The fourth gap of the optical superlattice −6 cos 4x + 4 cos 6x

An atom on the infinite line has H = −d²/dx² + V with V = −6 cos 4x + 4 cos 6x, of period π, in recoil units. Bound the gap between bands 4 and 5.

Bounds are rounded outwards (lower ones down, upper ones up). Percentages, and bounds on the gap for this V, come from the printed numbers.

V is even, so by Floquet theory gap n lies between the levels aₙ and bₙ that grow out of cos nx and sin nx. Here they are a₄ and b₄, of period π. Adding the amplitudes gives V ≥ v = −10.

a₄ is the third level among 1, cos 2x, cos 4x, …, where
V × 1 = −6 cos 4x + 4 cos 6x
V cos 2x = −3 cos 2x + 2 cos 4x − 3 cos 6x + 2 cos 8x
V cos 4x = −3 + 2 cos 2x − 3 cos 8x + 2 cos 10x
V cos 6x = 2 − 3 cos 2x − 3 cos 10x + 2 cos 12x
V cos 8x = 2 cos 2x − 3 cos 4x − 3 cos 12x + 2 cos 14x
Twice the mean of f(H − E)g, for f and g up to cos 8x, is the matrix

  [−2E, 0, −6, 4, 0]
  [0, 1 − E, 2, −3, 2]
  [−6, 2, 16 − E, 0, −3]
  [4, −3, 0, 36 − E, 0]
  [0, 2, −3, 0, 64 − E]

At E = 17.082 its pivots in Gaussian elimination (exact in sign) are −34.2, −16.1, 0.220, 14.7 and −0.116. As three are negative, min–max gives a₄ < 17.082. On the omitted waves H − E ≥ q² + v − E, where q ≥ 10 is the wave number. So the Schur complement is at least the matrix minus Σ uuᵀ/(q² + v − E), with u each wave's column of couplings. For the lower bound take E = 17.038:

omitted | u | denominator
cos 10x | (0, 0, 2, −3, 0) | 100 − 10 − 17.038 = 72.962
cos 12x | (0, 0, 0, 2, −3) | 144 − 10 − 17.038 = 116.962
cos 14x | (0, 0, 0, 0, 2) | 196 − 10 − 17.038 = 168.962

The entries that change are
(3, 3): −1.038 − 4/72.962 ≈ −1.092823
(3, 4): 0 + 6/72.962 ≈ 0.082235
(4, 4): 18.962 − 9/72.962 − 4/116.962 ≈ 18.804449
(4, 5): 0 + 6/116.962 ≈ 0.051299
(5, 5): 46.962 − 9/116.962 − 4/168.962 ≈ 46.861378

The pivots become −34.1, −16.0, 0.213, 15.2 and 0.145. As only two are negative, a₄ ≥ 17.038.

b₄ is the second level among sin 2x, sin 4x, sin 6x, …, where
V sin 2x = 3 sin 2x − 2 sin 4x − 3 sin 6x + 2 sin 8x
V sin 4x = −2 sin 2x − 3 sin 8x + 2 sin 10x
V sin 6x = −3 sin 2x − 3 sin 10x + 2 sin 12x
V sin 8x = 2 sin 2x − 3 sin 4x − 3 sin 12x + 2 sin 14x
V sin 10x = 2 sin 4x − 3 sin 6x − 3 sin 14x + 2 sin 16x
Up to sin 10x the matrix is

  [7 − E, −2, −3, 2, 0]
  [−2, 16 − E, 0, −3, 2]
  [−3, 0, 36 − E, 0, −3]
  [2, −3, 0, 64 − E, 0]
  [0, 2, −3, 0, 100 − E]

At E = 16.124 its pivots are −9.12, 0.314, 19.5, 8.52 and −0.691. As two are negative, b₄ < 16.124. For the lower bound take E = 16.122:

omitted | u | denominator
sin 12x | (0, 0, 2, −3, 0) | 144 − 10 − 16.122 = 117.878
sin 14x | (0, 0, 0, 2, −3) | 196 − 10 − 16.122 = 169.878
sin 16x | (0, 0, 0, 0, 2) | 256 − 10 − 16.122 = 229.878

The entries that change are
(3, 3): 19.878 − 4/117.878 ≈ 19.8441
(3, 4): 0 + 6/117.878 ≈ 0.0509
(4, 4): 47.878 − 9/117.878 − 4/169.878 ≈ 47.7781
(4, 5): 0 + 6/169.878 ≈ 0.0353
(5, 5): 83.878 − 9/169.878 − 4/229.878 ≈ 83.8076

The pivots become −9.12, 0.317, 19.5, 8.66 and 1.12. As only one is negative, b₄ ≥ 16.122.

So 0.914 ≤ a₄ − b₄ ≤ 0.96. With other numbers of waves in each sector:

waves | b₄ | a₄ | uncertainty/gap | time
3 | [16.05, 16.41] | [16.93, 17.29] | 78% | 3 ms
4 | [16.116, 16.174] | [16.99, 17.24] | 33% | 2 ms
5 | [16.12268, 16.12359] | [17.038, 17.082] | 4.9% | 2 ms
6 | [16.12272, 16.12301] | [17.04356, 17.04380] | 0.058% | 2 ms
7 | [16.122744, 16.122758] | [17.04356, 17.04376] | 0.023% | 2 ms
8 | [16.12274484, 16.12274508] | [17.0435750, 17.0435838] | 0.00098% | 2 ms

The gap therefore lies in [0.92082992, 0.92083896]. Against a₄ ≈ 17.04358, the upper bound from five waves, 17.08164, is 0.03806 too high and the lower one, 17.03846, is 0.00512 too low. Using the smallest denominator throughout would leave it 0.00524 too low. Aronszajn's projection of V − v on the same waves leaves it 0.00354 too low.

Perturbatively, a₄ − b₄ is about twice the amplitude for scattering from wave number −4 to 4. Keeping only forward steps:
−4 → 0 → 4: (−3)×(−3)/16 ≈ 0.563
Twice that is about 1.13, which is 1.23 times the true value.

Changing one amplitude:

amplitude of cos 6x | a₄ − b₄
−4 | [0.920, 0.921]
0 | [1.06, 1.07]
2 | [1.02, 1.03]
4 | [0.920, 0.921]
8 | [0.619, 0.620]
12 | [0.350, 0.351]